Casimir bounds for Fe₆ as a sulfide-bridged prismane

Sites 1, 2, 4, 5 are Fe³⁺ (s = 5/2); sites 3, 6 are Fe²⁺ (s = 2). H = Σ J Sᵢ·Sⱼ over 12 bonds (model values, cm⁻¹):
J = 400 on 1–2, 4–5
J = 250 on 1–5, 2–3, 2–4, 5–6
J = 150 on 1–3, 2–6, 3–5, 4–6
J = 100 on 1–6, 3–4
Bound E₀, the lowest of its 32,400 energies, by splitting H into solvable pieces.

Bounds are rounded outwards (lower ones down, upper ones up). Gaps, the slack and its shares come from the printed numbers.

If H is a sum of pieces, E₀ is at least the sum of their lowest eigenvalues. S(A) sums the spins on the sites A, so S(A)² = Σ s(s+1) + 2Σ Sᵢ·Sⱼ. Two such spins of sizes a and b, coupled to c (written a ⊗ b → c), have S(A)·S(B) = [c(c+1) − a(a+1) − b(b+1)]/2. Images are under (1 4)(2 5)(3 6).

Minimizing each bond, E₀ ≥ −2×400×(5/2)×(5/2 + 1) − 4×150×2×(5/2 + 1) − 2×250×(5/2)×(5/2 + 1) − 2×100×2×(5/2 + 1) − 2×250×2×(5/2 + 1) = −20475. That would need S₁·S(2,3,5,6) = −2×8.75 − 2×7 = −31.5, below its minimum −25.

A star is a site with some of its neighbours. A linear program shares the couplings among stars:
  150 S₂·S(1,3,4,6) ≥ −150×(5/2)×(9 + 1) = −3750; likewise S₅·S(1,3,4,6)
  100 S₁·S(2,3,6) ≥ −100×(5/2)×(13/2 + 1) = −1875; likewise S₄·S(3,5,6)
  100 S₂·S(1,3,4) ≥ −100×(5/2)×(7 + 1) = −2000; likewise S₅·S(1,4,6)
  50 S₁·S(2,3) ≥ −50×(5/2)×(9/2 + 1) = −687.5; likewise S₄·S(5,6)
Pairs in several pieces get their full J: 150 + 2×100 + 50 = 400 on 1–2; 100 + 50 = 150 on 1–3; 150 + 100 = 250 on 1–5, 2–3 (and pairs equivalent by symmetry). So E₀ ≥ −2×3750 − 2×1875 − 2×2000 − 2×687.5 = −16625. No weights do better: ⟨Sᵢ·Sⱼ⟩ = −8.75 on 1–2, 4–5; −5 on 1–3, 1–6, 2–3, 2–6, 3–4, 3–5, 4–6, 5–6; −6.25 on 1–5, 2–4 obeys all such inequalities at this energy. But it makes S(1,2,3)² = 23.5 + 2×(−8.75 − 2×5) = −14, below its minimum 0.

Adding triangles:
  150 S₂·S(1,3,4) ≥ −150×(5/2)×(7 + 1) = −3000; likewise S₅·S(1,4,6)
  50 S(1,2,3)² ≥ 0; likewise S(4,5,6)²
  50 S(1,2,6)² ≥ 0; likewise S(3,4,5)²
  25 S(1,3,5)² ≥ 0; likewise S(2,4,6)²
  50 S₂·S(1,4) ≥ −50×(5/2)×(5 + 1) = −750; likewise S₅·S(1,4)
Pairs in several pieces get their full J: 150 + 2×100 + 50 = 400 on 1–2; 100 + 50 = 150 on 1–3, 2–6; 150 + 2×50 = 250 on 1–5; 150 + 100 = 250 on 2–3 (and pairs equivalent by symmetry). Subtract the squares' s(s+1) terms, 500×8.75 + 250×6 = 5875. So E₀ ≥ −2×3000 − 2×750 − 5875 = −13375. Bicliques such as S(1,4)·S(2,3,5,6) gain nothing.

S(A)², S(B)² and S(A)·S(B) commute, so mixed pieces are solvable too, bonded or not:
  150 S₂·S(1,3,4,6) + 20.5 S(1,3,4,6)² is least at 5/2 ⊗ 9 → 13/2: 150×(−25) + 20.5×90 = −1905 [2 images]
  50 S₂·S(1,3,4) + 9 S(1,3,4)² is least at 5/2 ⊗ 6 → 7/2: 50×(−17.5) + 9×42 = −497 [2 images]
  50 S₁·S(2,5) ≥ −50×(5/2)×(5 + 1) = −750; likewise S₄·S(2,5)
  50 S₃·S(1,2) + 75 S(1,2)² is least at 2 ⊗ 1 → 1: 50×(−3) + 75×2 = 0 [2 images]
  −118 S₁·S₄ ≥ −118×(5/2)×(5/2) = −737.5
  −82 S₃·S₆ ≥ −82×2×2 = −328
Pairs in several pieces get their full J: 2×150 + 2×50 = 400 on 1–2; 50 + 2×41 + 18 = 150 on 1–3; 2×41 + 2×18 − 118 = 0 on 1–4; 150 + 2×50 = 250 on 1–5, 2–3; 2×41 + 18 = 100 on 1–6; 2×41 − 82 = 0 on 3–6 (and pairs equivalent by symmetry). Subtract the squares' s(s+1) terms, 418×8.75 + 100×6 = 4257.5. So E₀ ≥ −2×1905 − 2×497 − 2×750 − 737.5 − 328 − 4257.5 = −11627.

Any state's mean energy bounds E₀ from above. A collinear state with 2, 5 down frustrates 1–3, 1–6, 3–4, 4–6 and gives −2×2500 − 2×1562.5 − 2×1250 − 2×750 + 2×500 + 2×750 = −9625. In a coupled state Sᵢ acts as gᵢS(A) (projection theorem), with g = 1 at first. Joining A to B adds the energy K times the product S(A)·S(B), where K = Σ J gᵢgⱼ over the bonds between them:
  Align S(1,3,4,6) to 9: g = 2/9 for s = 2 and 5/18 for s = 5/2, inner bonds 2×150×5 + 2×100×5 = 2500.
  Align S(2,5) to 5: g = 1/2.
  S(1,3,4,6) with S(2,5), 9 ⊗ 5 → 4: product (20 − 90 − 30)/2 = −50, K = 2×400×(5/18)×(1/2) + 2×250×(5/18)×(1/2) + 2×250×(2/9)×(1/2) + 2×150×(2/9)×(1/2) = 2425/9, energy −121250/9.
So E₀ ≤ 2500 − 121250/9 = −98750/9, with S = 4.

method | certified E₀ | relative gap to −11109.8
12 bonds | ≥ −20475 | 84%
+ 66 stars | ≥ −16625 | 50%
+ 8 triangles | ≥ −13375 | 20%
+ 30 bicliques | ≥ −13375 | 20%
10 pieces as above | ≥ −11627 | 4.7%
best mixed pieces found (<0.1 s) | ≥ −11626 | 4.6%
SDP, ⟨O†O⟩ ≥ 0 for O linear in the spins (9 moments, <0.1 s) | ≥ −13549 | 22%
SDP, O quadratic (75 moments, <0.1 s) | ≥ −11117.1 | 0.066%
collinear | ≤ −9625 | 13%
coupled | ≤ −10972 | 1.2%
diagonalization (blocks ≤ 470, 0.3 s) | −11109.9 to −11109.8 | 0

Uncertified ⟨Sᵢ·Sⱼ⟩, averaged over images, in the ground state (coupled state in brackets): −7.45 (−6.94) on 1–2, 4.85 (5.00) on 1–3, −6.83 (−6.94) on 1–5, 4.81 (5.00) on 1–6, −5.32 (−5.56) on 2–3, −4.96 (−5.56) on 2–6. The last split's slack, −11109.8 + 11627 = 517.2, divides among its pieces by how far their means in that state (from unrounded correlations) exceed their minima:
piece | mean | minimum | share with images
50 S₃·S(1,2) + 75 S(1,2)² | 171 | 0 | 66%
50 S₁·S(2,5) | −714 | −750 | 14%
150 S₂·S(1,3,4,6) + 20.5 S(1,3,4,6)² | −1871 | −1905 | 13%
50 S₂·S(1,3,4) + 9 S(1,3,4)² | −483 | −497 | 5%
−118 S₁·S₄ | −729.7 | −737.5 | 2%
−82 S₃·S₆ | −326.0 | −328 | <0.5%

Diagonalization finds S = 4 for the ground state. It puts other total spins, led by 3, above −11023.0, so at least 86.8 cm⁻¹ higher.